A donor near a hard surface in a strong magnetic field

A unit charge sits at the origin, and the electron is kept to 0.5 < z by a hard wall, with no image forces. In effective atomic units the nonrelativistic electron has H = ½(p + A)² − 10 − 1/r, with A = 10(−y, x, 0), so B = 20, and the lowest Landau level is at 0. In the 3D continuum, enclose E, the lowest level with L_z = −1.

Bounds, including those on constants and percentages, are rounded outwards (lower ones down, upper ones up), as are the least and greatest depths. Gaps and percentages come from the printed numbers.

Since 1/r ≤ 1/z, one-dimensional hydrogen gives E ≥ −1/2.

The Landau level n costs 20n. Let Vₙ(z) be the attraction's element between levels 0 and n. A unit charge at the origin has V₀ = √10·[(1 − 2ζ²)g + 2ζ]/2, with ζ = √10·|z| and g = √π exp(ζ²) erfc ζ. That peaks at ½√(10π) ≤ 2.81, where (Vₙ/V₀)² = 1/8, 3/64 and 25/1024 for n = 1, 2, 3, and falls as 1/|z| − 0.1/|z|³. On n ≥ 1, a computed matrix norm gives 1/r ≤ 0.73n√B, so the attraction uses at most 0.73/√20 ≤ 0.17 of those levels' cost. Completing the square on them puts E between the lowest levels of the 1D wells V₀ and
  W = V₀ + Y/0.83,  Y = Σ Vₙχₙ over all n ≥ 1.
Freezing z gives χₙ = Vₙ/(20n), and Schur's test allows the smoothed χₙ = (20n + ½p_z²)⁻¹Vₙ, taken on the whole line. The table's Y is summed from unrounded Vₙ.
z | axial attraction | V₀ | V₁ | V₂ | frozen Y | smoothed Y
0.5 | 2.00 | 1.54 | 0.204 | 0.055 | 0.0022 | 0.0027
0.6 | 1.67 | 1.36 | 0.147 | 0.034 | 0.0011 | 0.0014
0.7 | 1.43 | 1.22 | 0.109 | 0.021 | 6.0e-4 | 7.9e-4
0.9 | 1.11 | 1.00 | 0.0629 | 0.0090 | 2.0e-4 | 2.6e-4
1.3 | 0.769 | 0.729 | 0.0255 | 0.0021 | 3.3e-5 | 3.9e-5
2.5 | 0.400 | 0.394 | 0.00422 | 1.1e-4 | 8.9e-7 | 9.4e-7
8.5 | 0.118 | 0.117 | 1.14e-4 | 2.9e-7 | 6.5e-10 | 6.6e-10

The nodes of u″ = −q²u, q² = 2(depth + ε), count the levels below ε. Take ε = −0.266 with the frozen W's greatest depth in each step, and ε = −0.204 with V₀'s least. Start from u(0.5) = 0, and carry q and u′/u unrounded.
z | greatest | q | final u′/u | least | q | final u′/u
0.5 to 0.9 | 1.55 | 1.60 | 2.15 | 1 | 1.26 | 2.28
0.9 to 1.2 | 1.01 | 1.22 | 1.00 | 0.781 | 1.07 | 1.13
1.2 to 1.4 | 0.784 | 1.02 | 0.659 | 0.68 | 0.976 | 0.760
1.4 to 1.6 | 0.683 | 0.913 | 0.433 | 0.6 | 0.890 | 0.520
1.6 to 1.8 | 0.603 | 0.821 | 0.273 | 0.538 | 0.817 | 0.348
1.8 to 2.1 | 0.54 | 0.740 | 0.0976 | 0.465 | 0.722 | 0.171
2.1 to 2.3 | 0.467 | 0.634 | 0.0165 | 0.426 | 0.666 | 0.0792
2.3 to 2.5 | 0.429 | 0.571 | −0.0489 | 0.393 | 0.615 | 0.00312
2.5 to 2.8 | 0.395 | 0.508 | −0.129 | 0.352 | 0.544 | −0.0864
2.8 to 3.2 | 0.354 | 0.420 | −0.211 | 0.309 | 0.458 | −0.178
3.2 to 3.6 | 0.311 | 0.300 | −0.270 | 0.274 | 0.374 | −0.252
3.6 to 4.1 | 0.276 | 0.141 | −0.324 | 0.242 | 0.276 | −0.332
4.1 to 4.8 | 0.243 | 0.214i | −0.376 | 0.206 | 0.0632 | −0.437
4.8 to 5.9 | 0.208 | 0.341i | −0.421 | 0.168 | 0.268i | −0.676
Beyond 5.9 the depths 0.17 and 0 add a node if u′/u < −0.438 and −0.639. With 0 and 1 nodes, −0.266 ≤ E ≤ −0.204.

With fine steps, and χ₁ to χ_N smoothed and used in the trial f(z)(|0⟩ + Σχₙ|n⟩):
N | lower | upper | gap/binding | seconds
0 | −0.234650 | −0.234611 | 0.017% | 0.09
1 | −0.234652 | −0.234615 | 0.016% | 0.09
3 | −0.234652 | −0.234615 | 0.016% | 0.09
Relative gaps use the electron's binding energy at the best upper bound, 0.234615. The adiabatic approximation, which keeps V₀ alone, has its level between −0.234641 and −0.234611. So the fine steps account for a gap of at most 0.013%, and that approximation misses at most 0.017% of the binding. The binding energy is overstated 2.1 times by 1/r ≤ 1/z.

The adiabatic state has ⟨V₀⟩ ≈ 0.371, ⟨z⟩ ≈ 3.2 and √⟨z²⟩ ≈ 3.53 (uncertified), and rms distance from the axis √(4/20) ≈ 0.447.

Varying the wall's z:
wall's z | lower | upper
1 | −0.177300 | −0.177277
0 | −0.37633 | −0.37601
−0.2 | −0.50849 | −0.50755
−0.5 | −0.8301 | −0.8274
−1 | −1.2617 | −1.2576
−2 | −1.4539 | −1.4499